Three proposed lower bounds for 7 spin-polarized electrons in a 2D trap

In the 2D continuum and in oscillator units, 7 spin-polarized electrons have H = Σ (pᵢ² + rᵢ²)/2 + Σ 3/(2rᵢⱼ), with 21 pairs. E is the lowest energy.
Test these claims.
(a) The oscillator shells give at least 18, and by convexity the classical potential energy is at least 47.25/10.5^(1/3), so E ≥ 18 + 47.25/10.5^(1/3).
(b) The ground state without repulsion, at 18, has a mean rᵢⱼ² of 17/3. By Jensen's inequality E ≥ 18 + 31.5/√(17/3).
(c) Use 1/r ≥ 3/(2·2.9) − r²/(2·2.9³) and Σ rᵢⱼ² ≤ 7Σ rᵢ², then fill the softened oscillator: E ≥ 18·√(1 − 10.5/2.9³) + 47.25/2.9.

Final and intermediate bounds are rounded outwards (lower ones down, upper ones up) unless marked otherwise, with their coefficients rounded in the safe direction. Gaps come from the printed bounds.

1. A determinant. Fill the unit oscillator's orbitals, labelled by right and left circular quanta: (0,0) (1,0) (0,1) (2,0) (1,1) (0,2) (3,0) for all spins parallel. The pair distribution follows from the form factors ⟨a|e^(ik·r)|b⟩, quoted without e^(−x/2), where x = k²/2. Each mode contributes the Laguerre polynomial Lₙ(y) on the diagonal, and the squared modulus (m!/n!)y^(n−m)[Lₘ^(n−m)(y)]² between m < n quanta, with y = x/2.
The diagonal form factors sum to 7 − 11x/2 + 7x²/8 − x³/48, whose square is 49 − 77x + 85x²/2 − 119x³/12 + 191x⁴/192 − 7x⁵/192 + x⁶/2304.
Exchange removes the sum of all squared moduli, 7 + 19x²/4 − x³ + 47x⁴/192 + x⁵/192 + x⁶/2304.
Halving the rest, Σ⟨e^(ik·rᵢⱼ)⟩ = (21 − 77x/2 + 151x²/8 − 107x³/24 + 3x⁴/8 − x⁵/48)e^(−x). By Fourier transformation, xʲe^(−x) adds to ⟨rˢ⟩ the Gaussian's value times (−s/2)(1 − s/2)…(j − 1 − s/2).
In Σ⟨1/rᵢⱼ⟩ the powers of x count as 1, 1/2, 3/4, 15/8, … times √(π/2), which gives (21 − 77/4 + 453/32 − 535/64 + 315/128 − 315/512)·√(π/2) ≤ 11.772.
No particle can lose a quantum, so the centre of mass is in its ground state, and the relative motion has the oscillator energy 11 + 6 = 17, half of it kinetic.

2. The upper bound. Stretching only the relative coordinates by t gives ⟨H⟩ ≤ 1 + 17/(2t²) + 17t²/2 + 17.658/t. At t = 1.23, E ≤ 33.84.

3. A bound that holds. 1/r is convex in r², so 1/r ≥ 3/(2d) − r²/(2d³) for any d > 0, which leaves a solvable oscillator. The sum of rᵢⱼ² is the particle number times the sum of squared distances from the centre of mass, so only the relative modes soften, to a frequency Ω. Here Ω² = 1 − 10.5/d³ and the constant is 47.25/d. Filling shells, the relative modes give at least 17Ω. At and near the optimized d:
d = 2.5: Ω = √(1 − 10.5/2.5³) ≥ 0.5727 and E ≥ 1 + 17·0.5727 + 47.25/2.5 ≥ 29.63
d = 2.8: Ω = √(1 − 10.5/2.8³) ≥ 0.7222 and E ≥ 1 + 17·0.7222 + 47.25/2.8 ≥ 30.15
d = 3.5: Ω = √(1 − 10.5/3.5³) ≥ 0.8689 and E ≥ 1 + 17·0.8689 + 47.25/3.5 ≥ 29.27

4. The claims.
(a) comes to 39.57 (rounded down), and is false: the trial state lies at least 5.73 below it. Both numbers use the whole trap.
(b) comes to about 31.23, which the bounds here don't decide. The argument fails. Jensen's inequality needs the mean rᵢⱼ² of the interacting state, which is free to expand.
(c) comes to 29.87 (rounded down), and is sound. It softens the centre of mass too, which step 3 avoids.

Result: 30.15 ≤ E ≤ 33.84. Relative to the trial energy's rise above the free level, 33.84 − 18 = 15.84, the gaps are 23.3% (tangent) and 25.1% (claim (c)).